Zero-range trimers of two neutrons in a spin singlet and a ¹⁸C core

Two neutrons in a spin singlet and a ¹⁸C core are at rest in the continuum, with orbital angular momentum L = 0. Units are MeV and fm, with ħ²/2m = 20.74 and 1.16. The n–¹⁸C and n–n pairs have zero-range s-wave forces, which act only while the third particle's wave number q is below Λ = 0.8. The scattering length is a₁ = −3, −10, −50, ∞, 50, 15 or 6 for the first, with a₂ = −18.7. Enclose the trimers' energies E = −B.

Bounds and ranges are rounded outwards (lower ends down, upper ends up), with λ and each entry of Schur's maximum rounded up. Percentage excesses come from the printed bounds.

Counting levels. Below the dimer threshold, the number of levels under −B equals the number of eigenvalues above 1 of the Skorniakov–Ter-Martirosian kernel K(q, q′) on 0 < q < Λ (Birman–Schwinger). With k = ħ²/2m, a pair ij and its spectator l have kinetic energy κp² + νq², where κ = kᵢ + kⱼ and ν = kₗ + kᵢkⱼ/κ, and d(q) is the pair's inverse scattering amplitude. Passing a particle k from a pair κ to a pair κ′ contributes w/(π sin φ) times the Legendre function Q₀(z) = artanh(1/z), where sin φ = k/√(κκ′) and w counts the exchanges:
n–¹⁸C has κ = 21.9 and ν ≈ 21.84, so d₁(q) = √(0.9972q² + 0.04566B) − 1/a₁;
n–n has κ = 41.48 and ν = 11.53, so d₂(q) = √(0.2780q² + 0.02411B) − 1/a₂;
w = 1 and sin φ ≈ 0.05297 give K₁₁ ≈ 6.009 Q₀[(21.9q² + 21.9q′² + B)/(2.32qq′)]/√(d₁(q) d₁(q′));
w = √2 and sin φ ≈ 0.6881 give K₁₂ ≈ 0.6542 Q₀[(41.48q² + 21.9q′² + B)/(41.48qq′)]/√(d₁(q) d₂(q′)).
K is symmetric, and its other blocks vanish. These decimals are rounded, and everything is calculated from the unrounded κ, ν and sin φ.

Scale invariance. At B = 1/a = 0 and without the cut-off, each block multiplies q^(is − 1/2) by 2w sinh(φs)/[s sin 2φ cosh(πs/2)], with q measured in units of √κ. At s = 0 these form the matrix [1.0019, 2.1495; 2.1495, 0], whose top eigenvalue is at most λ = 2.709. It falls to 1 at s₀ ∈ [1.11496, 1.11497], so when every a is infinite there is an Efimov tower, with energy ratios tending to exp(2π/s₀) ≈ 280. Since Q₀ is positive and falls as B grows, Schur's test rules out levels below −B if d(q) ≥ λq√(ν/κ) for all q < Λ. Take a₁ = −50. The worst q is Λ, so B ≤ max of κ(λΛ√(ν/κ) + 1/a)² − νΛ², that is of 86.8 and 41.9.

Sharper tests. A trace of K² or K⁴ below 1 also excludes levels. For two-sided bounds, K is interpolated at n Gauss points on each of about 6 panels (more at shallower depths). Analyticity bounds the error in the Hilbert–Schmidt norm by a δ ∝ 3⁻ⁿ, and no eigenvalue moves by more. For the lowest level:
test | B ≥ | B ≤ | its excess over the best lower bound | time
Schur's test | – | 86.8 | 18053% | <0.01 s
tr K² < 1 | – | 0.980 | 105% | 0.07 s
tr K⁴ < 1 | – | 0.558 | 17% | 0.07 s
n = 7, δ ≈ 0.088 | 0.25 | 0.82 | 71% | 0.09 s
n = 10, δ ≈ 0.0033 | 0.468 | 0.489 | 2.3% | 0.1 s
n = 14, δ ≈ 4.0×10⁻⁵ | 0.47802 | 0.47828 | 0.027% | 0.1 s
n = 19, δ ≈ 1.7×10⁻⁷ | 0.4781513 | 0.4781536 | 0.00048% | 0.2 s
At that level K's largest eigenvalues in size are about 1.000, −0.606, 0.207, −0.133 and 0.046; all but the 1 are slack in the traces. The leading eigenvector is 62% n–¹⁸C and 38% n–n. As the depth below threshold shrinks, the three highest eigenvalues rise (uncertified; the trace runs over all, unrounded):
depth | first | second | third | tr K²
50 | 0.0581 | 0.00039 | 4.0×10⁻⁶ | 0.004684
5 | 0.4304 | 0.0305 | 0.00274 | 0.2554
0.5 | 0.9909 | 0.2022 | 0.0440 | 1.404
0.05 | 1.322 | 0.4350 | 0.1433 | 2.660
0.005 | 1.436 | 0.5835 | 0.2411 | 3.327
5×10⁻⁵ | 1.463 | 0.6428 | 0.3056 | 3.583
5×10⁻⁷ | 1.463 | 0.6440 | 0.3079 | 3.591

The spectrum, with n = 19 (14 for the last column) and up to five levels. Depths are measured from the threshold.
a₁ | threshold B | depths of the levels | any other is shallower than
−3 | 0 | none found | 1×10⁻⁸
−10 | 0 | [0.1960, 0.1961] | 1×10⁻⁸
−50 | 0 | [0.4781, 0.4782] | 1×10⁻⁸
∞ | 0 | [0.5660, 0.5661]; [2.847×10⁻⁷, 2.849×10⁻⁷] | 1×10⁻⁸
50 | 0.008760 | [0.6525, 0.6526]; [0.0004248, 0.0004249] | 9×10⁻⁷
15 | 0.09733 | [0.8167, 0.8168] | 1×10⁻⁵
6 | 0.6083 | [1.008, 1.009] | 6×10⁻⁵
At a₁ = −10 and −50 the trimer is Borromean, as no pair binds.